The vertical singlet–triplet gap of 1,8-naphthyridine, by partitioning

1,8-Naphthyridine, C₈H₆N₂, has the SMILES c1cnc2ncccc2c1, whose order numbers its heavy atoms. It is held planar, with these (y, z) in Å and their images under y → −y: C1 (2.40, −0.39), C2 (2.29, 1.03), N3 (1.15, 1.69), C4 (0, 0.97), C8 (−1.25, −1.13), C9 (0, −0.47). Hydrogens lie on the outer bisectors, with C–H = 1.09 Å. Ĥ is the Coulomb Hamiltonian of 8 of its 10 valence π electrons (60 electrons in all are frozen) in 8 orbitals: π₂² π₃² π₄² π₅² of Hartree–Fock (RHF) in 6-31G, and the lowest 4 of the 5 virtual π combinations closest to the STO-3G space. Its rounded integrals define a finite-basis problem, not the continuum one. Energies are in mEh, with totals counted from E(RHF) = −415.159 Eh. The Fock levels are π₂ −489 (19% each on C2 and C6), π₃ −441 (18% each on C10 and C8), π₄ −341, π₅ −341, π₆ 132 (19% each on C10 and C8), π₇ 181 (23% on C4), π₈ 253 (16% each on C10 and C8) and π₉ 344 (18% each on C1 and C7). Percentages are uncertified weights of orbitals on atoms and, below, of vectors in excitations i → a of the RHF determinant (only the largest are listed). The active orbitals are then relaxed to minimize the mean energy of the two states below (CASSCF), and keep their names.

Bound G = E(triplet) − E(singlet) between the lowest states of each spin in these orbitals (labels in C₂v), from growing sets of perturbatively selected configurations. Bounds are rounded outwards. Widths are taken from the printed bounds; other table entries, intermediate steps and diagnostics use unrounded values.

As an exception, the bounds on G come from the printed bounds on the two energies. The Ritz bound U is rounded up.

Each set starts from the heaviest configuration in its spin's lowest state, as found by an untimed diagonalization. The kept configurations give a Ritz bound U, with residual r. Replacing Ĥ's block among the others by anything smaller gives a lower bound, as a small Schur complement. Two choices are a flat floor q, and a scaled diagonal U + κ(D − U), with D each configuration's mean energy. The best q and κ are found from that whole block, and proved by Cholesky factorizations. For small r, the scaled bound is usually about U − e₂/κ, where e₂ = Σr²/(D − U) is the second-order correction.

The singlet (900 ¹A₁ states) starts from RHF's occupations. Its largest second-order terms are 12.2 (π₄ π₅ → π₆ π₇), 9.48 (π₃ π₄ → π₆ π₈) and 6.19 (π₄² → π₆²). With a residual norm of 242.97 and q = 171, the flat bound is 86.33 − √(84.67² + 242.97²) ≈ −171.0.
kept | ms | U | ‖r‖ | q | flat bound | e₂ | κ | scaled bound | state that limits κ
1 | 230 | 1.7 | 243 | 171 | −171.0 | 83.9 | 0.30 | −156.4 | 25% π₄² → π₆²
6 | 230 | −25.9 | 219 | 177 | −173.2 | 58.5 | 0.39 | −140.6 | 20% π₅ → π₈
20 | 240 | −62.3 | 155 | 180 | −148.4 | 23.3 | 0.44 | −113.0 | 15% π₅ → π₈
69 | 220 | −81.3 | 91.5 | 325 | −107.0 | 6.17 | 0.48 | −96.0 | 8.9% π₄² → π₇ π₈
176 | 230 | −86.6 | 52.7 | 343 | −95.3 | 1.90 | 0.56 | −90.6 | 9.8% π₃ π₅ → π₆²
406 | 430 | −88.54 | 21.3 | 518 | −89.40 | 0.268 | 0.63 | −89.01 | 4.8% π₄² π₅ → π₆ π₈ π₉
With 176 kept, the scaled bound is 1.8 under the uncertified −88.842, and the flat one 6.5. Plain U − e₂ is no bound: with 1 kept it gives −82.2, above that −88.842.

The triplet (1168 ³A₁ states) starts from π₄ → π₆. Left outside is a state that is 79% π₅ → π₇, too low for a useful κ. With a residual norm of 245.63 and q = 104, the flat bound is 136.95 − √(32.95² + 245.63²) ≈ −110.9.
kept | ms | U | ‖r‖ | q | flat bound | e₂ | κ | scaled bound | state that limits κ
1 | 320 | 170.0 | 246 | 104 | −110.9 | – | – | – | 79% π₅ → π₇
7 | 490 | 121.1 | 220 | 151 | −86.4 | 65.9 | 0.10 | −65.5 | 32% π₂ → π₆
28 | 460 | 91.3 | 185 | 151 | −85.9 | 40.9 | 0.17 | −45.8 | 31% π₂ → π₆
80 | 500 | 59.0 | 118 | 206 | −22.3 | 12.7 | 0.38 | 24.6 | 39% π₅ → π₈
219 | 560 | 48.1 | 68.2 | 226 | 10.5 | 3.60 | 0.47 | 39.3 | 58% π₅ → π₈
528 | 950 | 44.6 | 31.9 | 261 | 36.7 | 0.675 | 0.60 | 43.3 | 4.7% π₄² π₅ → π₇² π₈
With 219 kept, the scaled bound is 4.5 under the uncertified 43.791, and the flat one 33. Plain U − e₂ is no bound: with 7 kept it gives 55.2, above that 43.791. Ignoring the signs outside the kept 219, as Gershgorin's discs do, would cut κ from 0.47 to −0.72.

Factorizations show that no other symmetry of either spin in this space falls below its bound. Row by row, with the better lower bound, G lies in [−112.6, 326.4], [−39.6, 261.7], [16.5, 204.3], [105.9, 155.0], [125.9, 138.7] and [131.84, 133.61]. The last is [3.587, 3.636] eV, with a width of 1.3% of the uncertified |G| = 132.6 mEh. In this space the singlet is lower, as row 3 is the first to show.